Lowest level of a hexomino with hard, free and attractive walls

· A · · ·
B C D E F

In the union of these 6 unit squares, a particle has the energy ∫|∇ψ|² + ∮αψ², so that ∂ψ/∂n + αψ = 0 on the boundary. Here α = −1 along the left of B and the bottom of BCDEF; α = 0 (free, or Neumann) along the top of B, the top of DEF and the right of F; and α = ∞ (hard, ψ = 0) on every other wall. Bound the lowest eigenvalue λ, in the continuum, and decide its sign. Then bound the probabilities of some well-occupied squares.

Bounds, including those on probabilities, are rounded outwards (lower ones down, upper ones up). Gaps and the probabilities' ranges come from the printed numbers.

Along a straight run of squares, the energy per unit probability is at least the lowest level of an interval with the same length and end coefficients.

direction | runs | length | α at the ends | level ≥
along x | A | 1 | ∞, ∞ | 9.869
along x | BCDEF | 5 | −1, 0 | −1.001
along y | AC | 2 | −1, ∞ | −0.917
along y | B, D, E, F | 1 | −1, 0 | −1.440

No square's two runs are cheaper than B's, so slicing gives λ ≥ −2.441.

From above, try a piecewise bilinear ψ with these corner values:

 ·  0  0  ·  ·  ·
 8  0  0  0  0  0
13  5  1  0  0  0

Summed over A to F, ∫|∇ψ|² = (0 + 534 + 94 + 4 + 0 + 0)/6 = 316/3 and ∫ψ² = (0 + 1788 + 124 + 4 + 0 + 0)/36 = 479/9. The integral of ψ² is 628/3 where α = −1. So λ ≤ −936/479 ≤ −1.954.

Hersch's method gives each shared edge its own number p, and adds p∫ψ² over that edge to the energy on one side and −p∫ψ² on the other, which changes nothing in total. Each square then separates into intervals with these Robin coefficients at their ends (α at walls), and λ is at least the lowest square's level. The table gives each interval's two coefficients and its ground state, with rounded constants and coordinates measured within the square, and adds up the exact levels, each rounded down.

square | x ends: ground state | y ends: ground state | level ≥
A | (∞, ∞): sin(πx) | (−3.5, ∞): sinh(3.49(1−y)) | 9.869 − 12.205 = −2.336
B | (−1, 1.3): sinh(0.956(1−x) + 0.94) | (−1, 0): cosh(1.20(1−y)) | −0.914 − 1.440 = −2.354
C | (−1.3, 0.9): cosh(1.34(1−x) + 0.82) | (−1, 3.5): sinh(0.745(1−y) + 0.22) | −1.784 − 0.555 = −2.339
D | (−0.9, 0.9): exp(−0.9x) | (−1, 0): cosh(1.20(1−y)) | −0.810 − 1.440 = −2.250
E | (−0.9, 0.7): cosh(0.941(1−x) + 0.96) | (−1, 0): cosh(1.20(1−y)) | −0.886 − 1.440 = −2.326
F | (−0.7, 0): cosh(0.948(1−x)) | (−1, 0): cosh(1.20(1−y)) | −0.898 − 1.440 = −2.338

Hence λ ≥ −2.354, set by B. Subdividing tightens this. Each row below uses the optimal p on its grid for the lower bound, and Rayleigh–Ritz with piecewise biquadratic functions for the upper one. The best trial state's kinetic energy is 2.05. Graded parts grow as 1:3:5:… from both ends.

parts per side | numbers p | functions | lower | upper | gap/kinetic energy | time
1 | 5 | 32 | −2.351 | −2.204 | 7.2% | 7 ms
2 equal | 34 | 112 | −2.336 | −2.234 | 5.0% | 10 ms
4 graded | 164 | 416 | −2.309 | −2.260 | 2.4% | 30 ms
8 graded | 712 | 1600 | −2.292 | −2.269 | 1.1% | 80 ms
16 graded | 2960 | 6272 | −2.2828 | −2.2735 | 0.45% | 0.3 s

The attraction pulls λ below zero, which the bilinear trial state is the first to prove.

Add a potential ±v where the ground state has probability P. As a trial state it gives λ(±v) ≤ λ ± vP, so with λ ≤ −2.2735, Hersch's lower bounds on λ(+v) and λ(−v) confine P.

place | v | λ(+v) ≥ | λ(−v) ≥ | proved range of P | best trial state
B | 1 | −1.4319 | −3.2149 | 84.1% to 94.2% | 91.5%
C | 1 | −2.2196 | −2.3769 | 5.3% to 10.4% | 7.5%